A particle in a polyiamond of 16 triangles

▲A ▼B ▲C ▼D ▲E ▼F
▼G ▲H ▼I ▲J ▼K ▲L
▲M ▼N ▲O ▼P ·· ··

These equilateral triangles of side 1 are joined along their common edges. Bound the lowest eigenvalue λ₁ of the continuum −∇² with hard walls. Which corners limit the accuracy?

Bounds are rounded outwards (lower ones down, upper ones up), and the tabulated levels μ are rounded down. Gaps come from the printed bounds.

The area is 4√3, so Faber–Krahn gives λ₁ ≥ 2.622. Along the three lattice directions, chord lengths ℓ are at most (3, 3, 3) in C, H, I and J; (3, 3, 2) in A, B, D, E, G, K, N, O and P; (3, 3, 1) in F. Each chord costs at least π²/ℓ², |∇ψ|² is 2/3 of the three squared derivatives' sum, and no triangle, listed or not, has a smaller Σ1/ℓ² than the first, so λ₁ ≥ (2π²/3)(1/9 + 1/9 + 1/9) ≥ 2.193.

Crouzeix–Raviart functions are linear on each triangle and match only at edge midpoints. Their lowest level μ obeys μu = 16u − 4s, where s sums u over the other edges of an edge's two triangles. By Collatz–Wielandt, the largest s/u for any positive u on the 18 inner edges bounds μ from below:

edge | u | s | s/u ≤
AB | 19 | 20 + 42 = 62 | 3.264
AG | 20 | 19 + 46 = 65 | 3.250
BC | 42 | 19 + 46 + 74 = 139 | 3.310
CD | 46 | 42 + 74 + 37 = 153 | 3.327
CI | 74 | 42 + 46 + 77 + 81 = 246 | 3.325
DE | 37 | 46 + 27 + 50 = 123 | 3.325
EF | 27 | 37 + 50 = 87 | 3.223
EK | 50 | 37 + 27 + 66 + 35 = 165 | 3.300
GH | 46 | 20 + 77 + 55 = 152 | 3.305
HI | 77 | 74 + 46 + 55 + 81 = 256 | 3.325
HN | 55 | 46 + 77 + 27 + 33 = 183 | 3.328
IJ | 81 | 74 + 77 + 66 + 52 = 269 | 3.321
JK | 66 | 50 + 81 + 52 + 35 = 218 | 3.304
JP | 52 | 81 + 66 + 26 = 173 | 3.327
KL | 35 | 50 + 66 = 116 | 3.315
MN | 27 | 55 + 33 = 88 | 3.260
NO | 33 | 55 + 27 + 26 = 108 | 3.273
OP | 26 | 52 + 33 = 85 | 3.270

So μ ≥ 16 − 4×183/55 = 148/55, from HN. Liu's bound 1/λ₁ ≤ 1/μ + (0.1893h)² allows for what such functions miss on triangles of side h. With h = 1 it gives λ₁ ≥ 2.454. From above, take a continuous piecewise linear ψ with these values on the lattice with h = 1/2, where dots lie on the wall:

     ·   ·   ·   ·   ·   ·   ·
   ·   7  10  11   8   4   ·
 ·   7  15  19  16   9   ·
   ·  11  19  19  12   4   ·
     ·  12  16  11   ·   ·   ·
   ·   4   8   7   ·
 ·   ·   ·   ·   ·

With Σψ² = 2975 and Σψψ′ = 7214 over neighbouring pairs, λ₁ ≤ 32(8925 − 7214)/(8925 + 7214) ≤ 3.393. On finer meshes, the same two methods give:

h | edges | μ | lower | upper | gap/upper | time
1/2 | 84 | 3.017 | 2.937 | 3.385 | 13% | 6 ms
1/4 | 360 | 3.1039 | 3.082 | 3.214 | 4.1% | 10 ms
1/8 | 1488 | 3.1318 | 3.126 | 3.166 | 1.3% | 20 ms
1/16 | 6048 | 3.1408 | 3.139 | 3.152 | 0.41% | 0.2 s (also bounding λ₂ to λ₅)

The finest mesh also proves λ₂ ≥ ρ = 7. For a normalized trial state u of energy Λ < ρ and a field σ with div σ = −Λu, let η² = ∫|σ − ∇u|². Lehmann–Goerisch gives 1/λ₁ ≤ 1/Λ + ρη²/(Λ²(ρ − Λ)).

degree | triangles | η² | lower | upper Λ | gap/upper | time
2 | 64 | 0.017 | 3.127 | 3.1586 | 1.0% | 7 ms
4 | 64 | 0.0028 | 3.1421 | 3.1472 | 0.16% | 10 ms
2 | 124, graded | 0.0039 | 3.1420 | 3.1491 | 0.23% | 10 ms
4 | 184, graded | 1.53×10⁻⁵ | 3.145352 | 3.1453805 | 0.00091% | 20 ms

At a corner of angle θ, ψ grows as r to the power 180°/θ. With degree 4 and no grading, the small triangles that touch singular corners hold these shares of η²:

corner shared by | angle | exponent | share
JKLP | 240° | 3/4 | 43.5%
GHMN | 240° | 3/4 | 36.9%
EFKL | 240° | 3/4 | 18.6%
OP | 120° | 3/2 | 0.3%
AG | 120° | 3/2 | 0.3%
AB | 120° | 3/2 | 0.3%

The rest of the mesh holds 0.1%.